A ring of 18 squares around 1/10 of a flux quantum

· · A · · · ·
B C D E F G ·
H ○ ○ ○ ○ I ·
J K L ○ M N O
· · P Q R · ·

A flux f = 1/10 threads the hole ○, and the lettered unit squares are field-free, with Neumann walls. Bound the lowest eigenvalue λ₁ of the continuum magnetic Laplacian.

Bounds, including those on the difference between two levels, are rounded outwards (lower ones down, upper ones up). Gaps and that difference come from the printed bounds.

For an upper bound, let ψ have constant modulus, and let its phase change only across the strips from the hole to the outside: C, E, F, H, I, K and Q of length 1; AD, LP and MR of length 2; JKL and MNO of length 3. They cross at right angles in K, L and M, and add like resistors, to Σ1/length = 55/6, so λ₁ ≤ (π/5)²/(18×55/6) ≤ 0.00240.

From below, split ψ into its means on the squares and a remainder, which costs at least π². That gives 1/λ₁ ≤ 1/a + 1/π², where a is the lowest level of the squares' graph Laplacian, with the phase π/5 on PQ. Less 0.00137, that matrix has these Gaussian pivots:

square | neighbours | diagonal | pivot
A | D | 0.99863 | 0.999
B | C H | 1.99863 | 1.999
C | B D | 1.99863 | 1.498
D | A C E | 2.99863 | 1.330
E | D F | 1.99863 | 1.247
F | E G | 1.99863 | 1.196
G | F I | 1.99863 | 1.163
H | B J | 1.99863 | 1.138
I | G N | 1.99863 | 1.120
J | H K | 1.99863 | 1.106
K | J L | 1.99863 | 1.094
L | K P | 1.99863 | 1.085
M | N R | 1.99863 | 1.999
N | I M O | 2.99863 | 1.576
O | N | 0.99863 | 0.364
P | L Q | 1.99863 | 1.064
Q | P R | 1.99863 | 1.059
R | M Q | 1.99863 | 3.5×10⁻⁶

All 18 are positive, so a > 0.00137 and λ₁ ≥ 0.00136. On Crouzeix–Raviart triangles of diameter h:

h | edges | Liu's bound | linear Ritz | gap/Ritz | time
1 | 126 | 0.00156 | 0.00201 | 22% | 10 ms
1/2 | 468 | 0.00166 | 0.00185 | 10% | 20 ms
1/4 | 1800 | 0.001714 | 0.001786 | 4.0% | 40 ms
1/8 | 7056 | 0.001734 | 0.001763 | 1.6% | 0.2 s

Given Liu's bound on a higher level, Lehmann–Goerisch with quartic elements encloses two.

f | graph bound | given | λ₁ | λ₂ | strips' bound
1/12 | 0.000950 | λ₃ ≥ 0.198 | 0.001213 to 0.001214 | 0.1411 to 0.1412 | π²/5940 ≤ 0.00167
1/10 | 0.00136 | λ₃ ≥ 0.203 | 0.001747 to 0.001748 | 0.1366 to 0.1367 | π²/4125 ≤ 0.00240
1/6 | 0.00379 | λ₃ ≥ 0.225 | 0.004851 to 0.004852 | 0.1184 to 0.1185 | π²/1485 ≤ 0.00665
1/4 | 0.00853 | λ₃ ≥ 0.255 | 0.01090 to 0.01091 | 0.09668 to 0.09669 | π²/660 ≤ 0.0150
1/3 | 0.0150 | λ₃ ≥ 0.284 | 0.01933 to 0.01934 | 0.07685 to 0.07687 | 4π²/1485 ≤ 0.0266
5/12 | 0.0234 | λ₃ ≥ 0.309 | 0.03007 to 0.03009 | 0.05923 to 0.05924 | 5π²/1188 ≤ 0.0416
1/2 | 0.0317 | λ₃ ≥ 0.32 | 0.04096 to 0.04097 | 0.04604 to 0.04605 | π²/165 ≤ 0.0599

At f = 1/2 they avoid crossing by 0.00507 to 0.00509, and the lower quartic state has these probabilities, in percent and uncertified:

   ·    ·  2.8    ·    ·    ·    ·
 0.1  1.0  2.6  4.8  7.2  9.1    ·
 0.1    ○    ○    ○    ○ 10.2    ·
 0.7  2.1  4.0    ○ 10.3 11.0 11.7
   ·    ·  5.4  7.5  9.4    ·    ·